Three electrons on a sphere

Three electrons move on a continuous sphere of radius R = 0.5 bohr. In units of R and ħ²/mR², and with angular momenta l, H = Σ½lᵢ² + ΣV over three pairs, with V = 0.5/r along the chord r. E is the lowest level of symmetry ²Dᵉ.

Bounds are rounded outwards (lower ones down, upper ones up). Gaps come from the printed numbers.

Shells l = 0, 1, 2, 3, … have energies 0, 1, 3, 6, … This symmetry first occurs in the configuration sp², and has 1, 1, 3, 1, 2, 2, 6, … multiplets at kinetic energies 2, 3, 5, 6, 7, 9, 10, … So r ≤ 2 gives E ≥ 2 + 3 × 0.25 = 2.75.

In Legendre polynomials 1/r = ΣPₖ and r = 4/3 − (4/5)P₁ − (4/21)P₂ − … By exchange symmetry and angular momentum J, that state and the first of some other symmetries have these numbers of pairs.
pair | J | ⟨1/r⟩ = ⟨P₀⟩ + ⟨P₁⟩ + … | ⟨r⟩ | ²Dᵉ | ⁴Pᵉ | ²Pᵉ | ²Sᵉ
sp, antisymmetric | 1 | 1 − 1/3 = 2/3 | 8/5 | 3/2 | 2 | 1/2 | 3/2
sp, symmetric | 1 | 1 + 1/3 = 4/3 | 16/15 | 1/2 | 0 | 3/2 | 1/2
p², antisymmetric | 1 | 1 + 0 − 1/5 = 4/5 | 48/35 | 0 | 1 | 1 | 0
p², symmetric | 0 | 1 + 0 + 2/5 = 7/5 | 44/35 | 0 | 0 | 0 | 1
p², symmetric | 2 | 1 + 0 + 1/25 = 26/25 | 232/175 | 1 | 0 | 0 | 0
For ²Dᵉ, first order is 2 + 0.5 × (1.0000 + 0.6667 + 1.0400), so E ≤ 3.354. Bazley's V ≥ Π(ΠV⁻¹Π)⁻¹Π, with Π projecting on this configuration, puts 1/⟨r⟩ for ⟨1/r⟩, giving 2 + 0.5 × (0.9375 + 0.4688 + 0.7543) ≈ 3.080, but the untouched levels start at 3, so only that much is proved.

Projecting V + c on all products under a kinetic cut leaves the others above cut − 3c. For example 1/(V + 13.9) ≈ 0.0695 − 0.00216P₁ − 0.00198P₂ − 0.00184P₃ − … Against Rayleigh–Ritz there, relative to the Coulomb shift 1.28:
cut | multiplets | c | lower | upper | gap | time
5 | 2 | 0.5 | 3.173 | 3.323 | 12% | 9 ms
10 | 10 | 2.2 | 3.239 | 3.287 | 3.8% | 30 ms
17 | 28 | 4.5 | 3.254 | 3.281 | 2.1% | 0.15 s
30 | 64 | 8.9 | 3.262 | 3.278 | 1.3% | 0.52 s
45 | 132 | 13.9 | 3.2662 | 3.2762 | 0.78% | 2.5 s
At the last cut c = 0 would give 3.2486. Altogether 3.2662 ≤ E ≤ 3.2762. In the trial state's main configurations, the projected (and trial) state has weight 0.970 (0.967) in sp², 0.022 (0.023) in s²d, 0.006 (0.007) in p²d, 0.001 (0.001) in sd² and 0.001 (0.001) in spf, and its pairs average P₁ ≈ −0.174 (−0.176), P₂ ≈ −0.005 (−0.007) and P₃ ≈ −0.005 (−0.005).

The same method encloses those other symmetries' lowest levels.
symmetry | first in | first order | lowest level | against E
⁴Pᵉ | sp² | 2 + 0.5 × (1.3333 + 0.8000) ≈ 3.067 | [3.05856, 3.05872] | 0.20748 to 0.21764 below
²Pᵉ | sp² | 2 + 0.5 × (0.3333 + 2.0000 + 0.8000) ≈ 3.567 | [3.463, 3.484] | 0.1868 to 0.2178 above
²Sᵉ | sp² | 2 + 0.5 × (1.0000 + 0.6667 + 1.4000) ≈ 3.533 | [3.437, 3.467] | 0.1608 to 0.2008 above